Three lower bounds compared for a particle on the 3-sphere

(a) A particle on the unit 3-sphere has H = −∇² + V with V = −cos θ + cos²θ (ħ²/2m = 1), where θ is the angle from a pole. E₀ is its lowest energy. Bound E₀ by a solvable potential, by a factorization and by Temple's inequality.
(b) As in (a), with V = −4 cos θ + cos²θ.

Bounds are rounded outwards (lower ones down, upper ones up), and energy variances are rounded up. Gaps, percentages and ratios of misses come from the rounded numbers as printed.

(a) The ground state has no node, so work among functions of θ alone. Here ∇²ψ = ψ″ + 2ψ′ cot θ, with weight sin²θ. With c = cos θ ∈ [−1, 1], V = c² − c.

Without V, level n is n(n + 2). Since
  V + 1/4 = c² − c + 1/4 = (c − 1/2)² ≥ 0
min–max gives E₀ ≥ −1/4.

For real W(θ), integrating ‖ψ′ + Wψ‖² by parts gives H = A†A + U, with A = d/dθ + W and U = V + div W − W², where div W = W′ + 2W cot θ. As A†A ≥ 0, E₀ ≥ inf U, and a number lies under U if the difference can be written with no negative term. With W = a sin θ, U = (a² + 1)c² + (3a − 1)c − a², and inf U is largest near a = 0.229. For W = (1/4) sin θ,
  div W = 3c/4 and W² = 1/16 − c²/16
  U = 17c²/16 − c/4 − 1/16
  U + 5/64 = 17c²/16 − c/4 + 1/64 = (c − 1/8)² + c²/16 ≥ 0
so E₀ ≥ −5/64 > −0.07813.

Let E₁ be the next level in this sector. Without V, level n is n(n + 2). Since
  V + 1/4 = c² − c + 1/4 = (c − 1/2)² ≥ 0
min–max gives E₁ ≥ 3 − 1/4 = 11/4. If E₁ ≥ ρ, then (H − E₀)(H − ρ) ≥ 0, so a state of mean energy η < ρ and variance σ² gives Temple's bounds η − σ²/(ρ − η) ≤ E₀ ≤ η.

For ψ = 1 + 7c/24 − c²/12, Hψ = −c⁴/12 + 3c³/8 + c²/24 − c/8 + 1/6. Averaging over the normalized measure, ⟨cⁿ⁺²⟩/⟨cⁿ⟩ = (n + 1)/(n + 4) and odd moments vanish, so ⟨c²⟩ = 1/4, ⟨c⁴⟩ = 1/8, ⟨c⁶⟩ = 5/64 and ⟨c⁸⟩ = 7/128. Then
  ‖ψ‖² = ⟨c⁴/144 − 7c³/144 − 47c²/576 + 7c/12 + 1⟩ = 1/1152 − 47/2304 + 1 = 251/256
  (ψ, Hψ) = ⟨c⁶/144 − c⁵/18 + 13c⁴/576 + 229c³/576 − 5c²/576 − 11c/144 + 1/6⟩ = 5/9216 + 13/4608 − 5/2304 + 1/6 = 1547/9216
  ‖Hψ‖² = ⟨c⁸/144 − c⁷/16 + 77c⁶/576 + 5c⁵/96 − 23c⁴/192 + 11c³/96 + 17c²/576 − c/24 + 1/36⟩ = 7/18432 + 385/36864 − 23/1536 + 17/2304 + 1/36 = 127/4096
so η = (1547/9216)/(251/256) = 1547/9036 and σ² = (127/4096)/(251/256) − (1547/9036)² < 0.00232. Thus E₀ ≥ 1547/9036 − 0.00232/(11/4 − 1547/9036) > 0.17030.

So 0.17030 ≤ E₀ ≤ 0.17121, a gap of 0.22% of the zero-point energy (0.421). Numerically (uncertified) E₀ ≈ 0.171048. On the same scale the lower bounds −0.25000, −0.07813 and 0.17030 miss it by 100%, 59% and 0.18%, and the upper by 0.038%. Here Temple's inequality comes 0.249178/0.000748 ≈ 333 times closer than the factorization.

(b) With c = cos θ ∈ [−1, 1], V = c² − 4c.

Without V, level n is n(n + 2). Since
  V + 3 = c² − 4c + 3 = (1 − c)(3 − c) ≥ 0
min–max gives E₀ ≥ −3.

With W = (bc + a) sin θ, U = b²c⁴ + 2abc³ + (a² − b² + 4b + 1)c² + (−2ab + 3a − 4)c − a² − b, and inf U is largest near a = 1.04 and b = −0.306. For W = (31/30 − 3c/10) sin θ,
  div W = −6c²/5 + 31c/10 + 3/10 and W² = −9c⁴/100 + 31c³/50 − 44c²/45 − 31c/50 + 961/900
  U = 9c⁴/100 − 31c³/50 + 7c²/9 − 7c/25 − 691/900
  U + 4/5 = (1 − c)[(c − 1/4)²(97/200 − 9c/100) + (c/2880 + 11/5760)] ≥ 0
so E₀ ≥ −4/5 = −0.8.

Without V, level n is n(n + 2). Since
  V + 3 = c² − 4c + 3 = (1 − c)(3 − c) ≥ 0
min–max gives E₁ ≥ 3 − 3 = 0.

For ψ = 1 + 9c/8 + 3c²/8, (H + 1)ψ = 3c⁴/8 − 3c³/8 − c²/8 + c/2 + 1/4. Averaging over the normalized measure, ⟨cⁿ⁺²⟩/⟨cⁿ⟩ = (n + 1)/(n + 4) and odd moments vanish, so ⟨c²⟩ = 1/4, ⟨c⁴⟩ = 1/8, ⟨c⁶⟩ = 5/64 and ⟨c⁸⟩ = 7/128. Then
  ‖ψ‖² = ⟨9c⁴/64 + 27c³/32 + 129c²/64 + 9c/4 + 1⟩ = 9/512 + 129/256 + 1 = 779/512
  (ψ, (H + 1)ψ) = ⟨9c⁶/64 + 9c⁵/32 − 3c⁴/32 − 21c³/64 + 17c²/32 + 25c/32 + 1/4⟩ = 45/4096 − 3/256 + 17/128 + 1/4 = 1565/4096
  ‖(H + 1)ψ‖² = ⟨9c⁸/64 − 9c⁷/32 + 3c⁶/64 + 15c⁵/32 − 11c⁴/64 − 5c³/16 + 3c²/16 + c/4 + 1/16⟩ = 63/8192 + 15/4096 − 11/512 + 3/64 + 1/16 = 813/8192
so η = −1 + (1565/4096)/(779/512) = −4667/6232 and σ² = (813/8192)/(779/512) − (1565/6232)² < 0.00217. Thus E₀ ≥ −4667/6232 − 0.00217/(4667/6232) > −0.75178.

So −0.75178 ≤ E₀ ≤ −0.74887, a gap of 0.13% of the zero-point energy (2.25). Numerically (uncertified) E₀ ≈ −0.749036. On the same scale the lower bounds −3.00000, −0.80000 and −0.75178 miss it by 100%, 2.3% and 0.12%, and the upper by 0.0074%. Here Temple's inequality comes 0.050964/0.002744 ≈ 19 times closer than the factorization.